Two bosons in a row of four wells, in one dimension

Two bosons (ħ = m = 1) move in the continuum on the whole line, in the potential v(x) = −3 exp(−(x + 4.5)²/0.5625) − 4 exp(−(x + 1.5)²/0.5625) − 3.5 exp(−(x − 1.5)²/0.5625) − 4 exp(−(x − 4.5)²/0.5625). They have the Gaussian repulsion w(r) = 4 exp(−r²). E is the lowest level, and E′ the second level.

Bounds, including those on v, orbital energies and Onsager's cost, are rounded outwards (lower ones down, upper ones up). Tabulated gaps come from the printed numbers.

Cutting the line at ±8 with Neumann conditions can only lower E, and v ≥ −0.001 outside. With one or two particles out there, their repulsion dropped and the rest bounded as below, the energy is at least −2.452 − 0.001 = −2.453 or −2 × 0.001 = −0.002. So a lower bound for |x| < 8 holds on the whole line, up to −2.453.

Inside the cuts, orbitals 1 to 3 have energies of at least −2.45181, −2.44989, −2.06903. Dropping w gives E ≥ −2 × 2.45181 = −4.90362.

Onsager: w is positive definite, so the two particles with countercharges 0.2, 0.5, 0.4 and 0.5 at −4.5, −1.5, 1.5 and 4.5 have energy ≥ 0, self-terms included. In place of their repulsion, v gains 0.2w(|x + 4.5|) + 0.5w(|x + 1.5|) + 0.4w(|x − 1.5|) + 0.5w(|x − 4.5|), at a cost of ½(2 + 0.2² + 0.5² + 0.4² + 0.5²)w(0) + 0.5w(3) + 0.33w(6) + 0.1w(9) ≤ 5.401. The new levels inside the cuts give E ≥ −2 × 1.060 − 5.401 = −7.521, worse than dropping w.

A preliminary trial state gives E ≤ −4.9. Bazley's inequality w ≥ P[P(w + c)⁻¹P]⁻¹P − c holds for any projection P and shift c > 0. If P keeps the orbital products with energy under the cutoff −4.9 + c, all others stay at or above −4.9, and a finite matrix gives the bound. For the orbitals (1,1) alone, ⟨w⟩ ≈ 1.906 would become 1/1.436 − 0.3 ≈ 0.396 at c = 0.3. The cutoff −4.6 keeps (1,1), (1,2) and (2,2), where 1/(w + 0.3) ≈ [[1.436, −0.951, −1.016], [−0.951, 1.302, 0.949], [−1.016, 0.949, 1.420]]. From unrounded entries and orbital energies, H becomes [[−3.533, 0.683, 0.738], [0.683, −3.425, −0.699], [0.738, −0.699, −3.501]], which gives −4.902. The final trial state's main configurations in the first eight orbitals have these uncertified weights.
orbitals | energy | in that matrix's lowest state | in the final trial state
(1,1) | −2 × 2.45181 = −4.90362 | 0.3507 | 0.3495
(2,2) | −2 × 2.44989 = −4.89978 | 0.3449 | 0.3438
(1,2) | −2.45181 − 2.44989 = −4.90170 | 0.3044 | 0.3066
all others | – | under 0.0005 | 0.0001

Rayleigh–Ritz with walls at ±8 gives upper bounds, and gaps are relative to w's effect, 0.00201.
c | cutoff | Neumann states | lower | upper | gap | time
0.3 | −4.6 | 3 | −4.901655 | −4.901555 | 5.0% | 70 ms
2 | −2.9 | 10 | −4.901626 | −4.901602 | 1.2% | 70 ms
5 | 0.1 | 58 | −4.9016208 | −4.9016132 | 0.38% | 90 ms
So −4.9016208 ≤ E ≤ −4.9016132. Even without w, the enclosures of the orbital energies would leave a gap of 3.3×10⁻⁶. The trial state has ⟨w⟩ ≈ 6.65×10⁻⁵ and largest natural occupations 1.007, 0.993, under 0.001, under 0.001, with 0.0032, 0.9916, 0.0105 and 0.9947 particles nearest to x = −4.5, −1.5, 1.5 and 4.5.

The same method encloses the other states.
state | bound without w (inside the cuts) | main orbitals and weight | lower | upper | minus E
second level | −4.90170 | (2,3), 70% | −4.4978075 | −4.4978042 | [0.4038057, 0.4038166]
third level | −4.89978 | (1,3), 70% | −4.4956285 | −4.4956220 | [0.4059847, 0.4059988]

Other repulsions give:
w | E | E′ − E
0.4 exp(−r²) | [−4.90171, −4.90169] | [0.28325, 0.28328]
exp(−r²) | [−4.90169, −4.90167] | [0.38358, 0.38361]
2 exp(−r²) | [−4.90166, −4.90165] | [0.39216, 0.39218]
6 exp(−r²) | [−4.90160, −4.90158] | [0.41356, 0.41359]